Bounds on ground-state correlations in the spinless t–V model on the diamond chain at n = 1/3

Spinless fermions move on an infinite one-dimensional lattice with sites A, B and C in each cell. Each cell's bonds, with the far end's cell offset in brackets, are A–B, A–C, B–A(1), C–A(1). Coordination numbers are 4 for A, and 2 for B and C.

  H = Σ_bonds [−t T_ij + V n_i n_j],

with T_ij = c†_i c_j + h.c. and n_i = c†_i c_i. Here t = 1 and V = −1. There are n = 1/3 fermions per site, or 1 per cell, and e is the ground-state energy per site. What can be proved about ⟨n(A0) n(B0)⟩ and ⟨n(B0)⟩ and about other local means, in any ground state averaged over the translations and point symmetries of H? Sites are named by position, so B1 is site B of cell 1.

Bounds and proved ranges are rounded outwards (lower ends down, upper ends up), and a tiny safety margin can shift even round values. Percentages and ratios come from the printed numbers.

The state's expectation values (moments) have the given density, and obey four more kinds of constraint. Minimizing and maximizing a mean over all symmetric moments that do so is a semidefinite program, whose dual certifies the range.

Positivity: ⟨O†O⟩ ≥ 0 for every O on one bond, and for all linear combinations of the following. Operators are taken from windows: those of radius 0 to 8, counted in bonds, around the sites A0 B0 C0 A1 B1 C1 A2 B2 hold 8, 12, 15, 18, …, 30 and 33 sites. The largest supplies c_i. That of radius 6 supplies n_i; c†_i c_j; c_i c_j; ñ_i c_j. Here a pair i, j is a bond; ñ_i = n_i − ½. Adjoints are included. These involve 521 moments and give e ≥ −0.7246.

Energy: a ground state lies below every trial state. Uncorrelated sites, filled at random, have energy −4/27. A Hartree–Fock state with about equal densities on equivalent sites gives e ≤ −0.6992. A matrix-product state of bond dimension 16 gives e ≤ −0.7055. So the moments' energy is held below −0.7055.

Stationarity: ⟨[H, O]⟩ = 0 for every number-conserving O. A search among O of low degree gave ten independent equations with no new moments, raising the bound to −0.7242. An example follows.
O = c†_i c_j − h.c., with i = B1, j = A1, gives after merging equivalent terms
  −2⟨n(A1)⟩ + 2⟨n(B1)⟩ + ⟨T(B1,C1)⟩ − ⟨T(A1,A2)⟩ + ⟨T(B0,B1)⟩ + ⟨T(C0,B1)⟩ + ⟨n(B1) T(A1,C1)⟩ − ⟨n(A1) T(B1,A2)⟩ + ⟨n(B0) T(A1,B1)⟩ + ⟨n(C0) T(A1,B1)⟩ = 0.
From the best trial state's unrounded means these terms are about −1.00290, 0.49856, 0.49788, 0.00110, 0.00066, 0.00110, 0.00014, −0.22355, 0.11075 and 0.11066, with sum −0.00560. Without stationarity, the moments found at the lowest and highest ⟨n(A0) n(B0)⟩ make it 0.003 and −0.04.

Stability: the state is a ground state of H − μN for some chemical potential μ, so ⟨O†[H − μN, O]⟩ ≥ 0. This is imposed for linear combinations of one-site operators from the window of radius 6. Since μ is unknown, they have to conserve N. For Hermitian O it is the sum rule ⟨[O, [H, O]]⟩ ≥ 0:
  O = n(A0) gives 4⟨T(A0,B0)⟩ ≥ 0.

The table has the proved ranges as constraints are added, and then as some are weakened again.
constraints | ⟨n(A0) n(B0)⟩ | ⟨n(B0)⟩ | seconds
single bonds and energy | 0.000 to 0.159 | 0.084 to 0.416 | <0.1
positivity and energy | 0.077 to 0.148 | 0.208 to 0.323 | 6
+ stationarity | 0.077 to 0.148 | 0.231 to 0.296 | 5
+ stability | 0.077 to 0.148 | 0.231 to 0.296 | 6
all four, with the mean-field ceiling −0.6992 | 0.072 to 0.155 | 0.226 to 0.300 | 6
no energy ceiling | 0.000 to 0.334 | 0.155 to 0.501 | 4
no energy ceiling and no stability | 0.000 to 0.334 | 0.152 to 0.501 | 4
For ⟨n(A0) n(B0)⟩, stationarity leaves the range as it is. With no ceiling it is 4.7 times as wide. For ⟨n(B0)⟩, stationarity narrows the range by 43%. With no ceiling it is 5.3 times as wide.

With all constraints, the proved ranges are these, beside uncertified values.
mean | bonds apart | proved range | best trial state | mean field
⟨n(B0)⟩ | 0 | 0.231 to 0.296 | 0.249 | 0.245
⟨n(A0)⟩ | 0 | 0.409 to 0.537 | 0.501 | 0.510
⟨T(A0,B0)⟩ | 1 | 0.381 to 0.452 | 0.445 | 0.450
⟨T(B0,C0)⟩ | 2 | 0.035 to 0.543 | 0.498 | 0.489
⟨T(A0,A1)⟩ | 2 | −0.118 to 0.223 | −0.001 | −0.014
⟨T(B0,C1)⟩ | 2 | −0.131 to 0.315 | 0.001 | 0.007
⟨n(A0) n(B0)⟩ | 1 | 0.077 to 0.148 | 0.084 | 0.074
⟨n(B0) n(C0)⟩ | 2 | 0.000 to 0.154 | 0.0002 | 0.0001
⟨n(A0) n(A1)⟩ | 2 | 0.137 to 0.286 | 0.236 | 0.260
⟨n(B0) n(B1)⟩ | 2 | 0.000 to 0.163 | 0.058 | 0.060

The ranges prove, for instance, ⟨n(A0)⟩ > ⟨n(B0)⟩. They exclude the mean-field value of ⟨n(A0) n(B0)⟩. The energy itself is known to 3.4% of the 0.5574 gained over the uncorrelated sites: −0.7242 ≤ e ≤ −0.7055.